Building Bazley's bound for ¹A′, ³A′ and ³A″ in LiHeH⁴⁺ (equilateral triangle, R = 1.25 bohr)

Two electrons move in the continuum around fixed nuclei: Li, He and H form an equilateral triangle of side R, where R = 1.25. In atomic units Ĥ = h₁ + h₂ + 1/r₁₂, with h = −∇²/2 − 3/r_Li − 2/r_He − 1/r_H. Energies omit the nuclear repulsion, 2/1.25 + 3/1.25 + 6/1.25 = 8.8. The point group is Cs, with Li at (0.55, 0, 0), He at (−0.63, 0.41, 0) and H at (−0.39, −0.82, 0). In each of the sectors ¹A′ (totally symmetric), ³A′ and ³A″ (transforming like z), the levels are E₀ ≤ E₁ ≤ …, with each multiplet counted once. Which configurations carry the lower bound on E₀?

Bounds are rounded outwards (lower ones down, upper ones up). Gaps and percentages come from the printed numbers.

The states of h below −0.9 are counted by the eigenvalues above 1 of its Birman–Schwinger kernel. Expanding that in 1950 Sturmians, with a bound on the rest, shows that eigenvalue number 30 is at most 0.964, so there are only 29: 19×a′ + 10×a″. Gaussian orbitals |i⟩ approximate those, and 6×a′ + 3×a″ more, marked °, allow for correlation. Bounds on their residuals prove h ≥ Σ eᵢ|i⟩⟨i| − 0.9(1 − P), where P projects on all 38. These are the main ones used below, with their radius about the centre of charge, their mean inverse distance from each kind of centre (which shows where they sit) and their e:

orbital | √⟨r²⟩ | ⟨1/r_Li⟩ | ⟨1/r_He⟩ | ⟨1/r_H⟩ | e
1a′ | 0.740 | 2.83 | 0.94 | 0.86 | −7.020
2a′ | 0.991 | 1.16 | 2.04 | 0.87 | −4.852
3a′ | 1.23 | 0.90 | 0.88 | 1.40 | −3.557
1a″ | 1.33 | 0.91 | 0.79 | 0.73 | −3.107
4a′ | 1.8 | 0.86 | 0.58 | 0.55 | −2.594
5a′ | 1.6 | 0.83 | 0.87 | 0.68 | −2.281
6a′ | 1.9 | 0.67 | 0.69 | 0.72 | −2.122
2a″ | 2.0 | 0.64 | 0.65 | 0.55 | −1.949
7a′ | 2.2 | 0.59 | 0.66 | 0.48 | −1.941
4a″ | 2.9 | 0.48 | 0.44 | 0.42 | −1.566
10a′ | 3.5 | 0.45 | 0.35 | 0.34 | −1.363
10a″ | 4.9 | 0.29 | 0.27 | 0.27 | −0.938
20a′° | 2.2 | 1.30 | 0.80 | 0.67 | −0.655
24a′° | 2.1 | 2.07 | 0.96 | 0.72 | −0.143
13a″° | 2.4 | 1.20 | 0.73 | 0.64 | −0.095

Without repulsion a configuration has its bare energy, the sum of its e. A state with an electron outside P is only known to lie above −7.020 − 0.9 = −7.920, a ceiling on every bound from these orbitals. Bazley's projection restores part of the repulsion: by Cauchy–Schwarz, 1/r₁₂ is at least the operator that is (Q r₁₂ Q)⁻¹ on a set Q of configurations and 0 elsewhere, so that replacement lowers every level. A bound is set either by an eigenvalue of the matrix inside Q or by something left outside. Q starts from the lowest configuration. Each later step adds the lowest one outside if that holds the bound down, and otherwise the one that gains most at that step. The first few give a certificate: with their bare energies D on a diagonal and a rounded matrix M ≥ Q r₁₂ Q, completing squares in D + M⁻¹ − x leaves as many negative ones as there are eigenvalues below x. That is done with the exact M⁻¹ and shown rounded, without terms under 0.0005, and rounding M and x can leave it a little below the table's row for the same configurations. The conclusions use each table's last row, and not these short certificates.

¹A′ has 25·26/2 (a′⊗a′) + 13·14/2 (a″⊗a″) = 416 configurations. From above, 256 correlated Gaussians give −12.4485, which leaves 1.5915 to recover from bare (1a′)².

added to Q | its bare energy | bound set by | E₀ ≥ | recovered
(1a′)² | −7.020 − 7.020 = −14.040 | Q's matrix | −12.758 | 80.6%
1a′ 4a′ | −7.020 − 2.594 = −9.614 | Q's matrix | −12.728 | 82.4%
1a′ 2a′ | −7.020 − 4.852 = −11.872 | Q's matrix | −12.701 | 84.1%
(2a′)² | −4.852 − 4.852 = −9.704 | Q's matrix | −12.689 | 84.9%
1a′ 20a′° | −7.020 − 0.655 = −7.675 | Q's matrix | −12.679 | 85.5%
1a′ 10a′ | −7.020 − 1.363 = −8.383 | Q's matrix | −12.664 | 86.5%
1a′ 24a′° | −7.020 − 0.143 = −7.163 | Q's matrix | −12.650 | 87.3%
all 416 |  | Q's matrix | −12.557 | 93.2%

For the first three, with x = −12.703:

rows of M | rows of M⁻¹, to four decimals | diagonal of D + M⁻¹ − x
0.780  −0.186  −0.200 | 1.3731  0.1387  0.2260 | 0.0361
−0.186  1.677  0.101 | 0.1387  0.6135  −0.0297 | 3.7025
−0.200  0.101  1.153 | 0.2260  −0.0297  0.9091 | 1.7401

The quadratic form is about 3.702(v₂ + 0.037v₁ − 0.008v₃)² + 1.740(v₃ + 0.131v₁)² + 0.0012v₁². Outside Q nothing is below 1a′ 3a′ at −10.577, so E₀ ≥ −12.703, against the table's −12.701.

³A′ has 25·24/2 (a′⊗a′) + 13·12/2 (a″⊗a″) = 378 configurations. From above, 256 correlated Gaussians give −11.0687, which leaves 0.8033 to recover from bare 1a′ 2a′.

added to Q | its bare energy | bound set by | E₀ ≥ | recovered
1a′ 2a′ | −7.020 − 4.852 = −11.872 | Q's matrix | −11.150 | 89.9%
2a′ 4a′ | −4.852 − 2.594 = −7.446 | Q's matrix | −11.143 | 90.8%
2a′ 5a′ | −4.852 − 2.281 = −7.133 | Q's matrix | −11.137 | 91.5%
1a′ 6a′ | −7.020 − 2.122 = −9.142 | Q's matrix | −11.133 | 92.0%
2a′ 20a′° | −4.852 − 0.655 = −5.507 | Q's matrix | −11.128 | 92.6%
2a′ 10a′ | −4.852 − 1.363 = −6.215 | Q's matrix | −11.124 | 93.1%
1a′ 7a′ | −7.020 − 1.941 = −8.961 | Q's matrix | −11.120 | 93.6%
all 378 |  | Q's matrix | −11.085 | 98.0%

For the first three, with x = −11.138:

rows of M | rows of M⁻¹, to four decimals | diagonal of D + M⁻¹ − x
1.385  −0.181  −0.151 | 0.7363  0.0614  0.0574 | 0.0023
−0.181  2.087  0.091 | 0.0614  0.4853  −0.0190 | 4.1773
−0.151  0.091  1.839 | 0.0574  −0.0190  0.5494 | 4.5544

The quadratic form is about 4.554(v₃ + 0.013v₁ − 0.004v₂)² + 4.177(v₂ + 0.015v₁)² + 0.0007v₁². Outside Q nothing is below 1a′ 3a′ at −10.577, so E₀ ≥ −11.138, against the table's −11.137.

³A″ has 25·13 (a′⊗a″) = 325 configurations. From above, 256 correlated Gaussians give −9.3553, which leaves 0.7717 to recover from bare 1a′ 1a″.

added to Q | its bare energy | bound set by | E₀ ≥ | recovered
1a′ 1a″ | −7.020 − 3.107 = −10.127 | Q's matrix | −9.440 | 89.0%
1a′ 4a″ | −7.020 − 1.566 = −8.586 | Q's matrix | −9.426 | 90.8%
1a″ 4a′ | −3.107 − 2.594 = −5.701 | Q's matrix | −9.420 | 91.6%
1a′ 13a″° | −7.020 − 0.095 = −7.115 | Q's matrix | −9.414 | 92.4%
1a′ 10a″ | −7.020 − 0.938 = −7.958 | Q's matrix | −9.406 | 93.4%
2a′ 2a″ | −4.852 − 1.949 = −6.801 | Q's matrix | −9.403 | 93.8%
1a′ 2a″ | −7.020 − 1.949 = −8.969 | Q's matrix | −9.400 | 94.2%
all 325 |  | Q's matrix | −9.372 | 97.8%

For the first three, with x = −9.421:

rows of M | rows of M⁻¹, to four decimals | diagonal of D + M⁻¹ − x
1.456  −0.334  −0.191 | 0.7143  0.0861  0.0590 | 0.0083
−0.334  2.737  0.051 | 0.0861  0.3759  −0.0012 | 1.2109
−0.191  0.051  2.238 | 0.0590  −0.0012  0.4519 | 4.1719

The quadratic form is about 4.172(v₃ + 0.014v₁)² + 1.211(v₂ + 0.071v₁)² + 0.0013v₁². Outside Q nothing is below 1a′ 2a″ at −8.969, so E₀ ≥ −9.421, against the table's −9.420.

Taking out of the full Q every configuration with an orbital of one symmetry lowers the bounds by:

orbitals | ¹A′ | ³A′ | ³A″
a′ | 1.483 (to bare (1a′)²) | 0.787 (to bare 1a′ 2a′) | 0.755 (to bare 1a′ 1a″)
a″ | 0.018 | 0.003 | 0.755 (to bare 1a′ 1a″)

The full bounds took 42 s. In the vector that attains each (uncertified), the slack comes from the projected repulsion and from replacing h by e. Those two parts reach from the unrounded bound up to that vector's own true energy, and so need not add up to the gap to the Gaussians' upper bound. That gap is also given relative to the ionization energy (the ion's ground energy, from a separate trial function, less this level's upper bound: −7.015 + 12.448 = 5.433 for ¹A′, −7.015 + 11.068 = 4.053 for ³A′, −7.015 + 9.355 = 2.340 for ³A″).

sector | leading weights | true − projected repulsion | ⟨h₁ + h₂⟩ − bare | gap
¹A′ | (1a′)² 0.963, 1a′ 2a′ 0.026, 1a′ 4a′ 0.0038 | 1.4841 − 1.3745 = 0.1096 | 0.0140 | 0.1085 (2.0%)
³A′ | 1a′ 2a′ 0.995, 1a′ 6a′ 0.00081, 1a′ 5a′ 0.00065 | 0.7806 − 0.7714 = 0.0092 | 0.0085 | 0.0163 (0.40%)
³A″ | 1a′ 1a″ 0.980, 1a′ 4a″ 0.010, 1a′ 2a″ 0.0054 | 0.7316 − 0.7206 = 0.0110 | 0.0078 | 0.0167 (0.71%)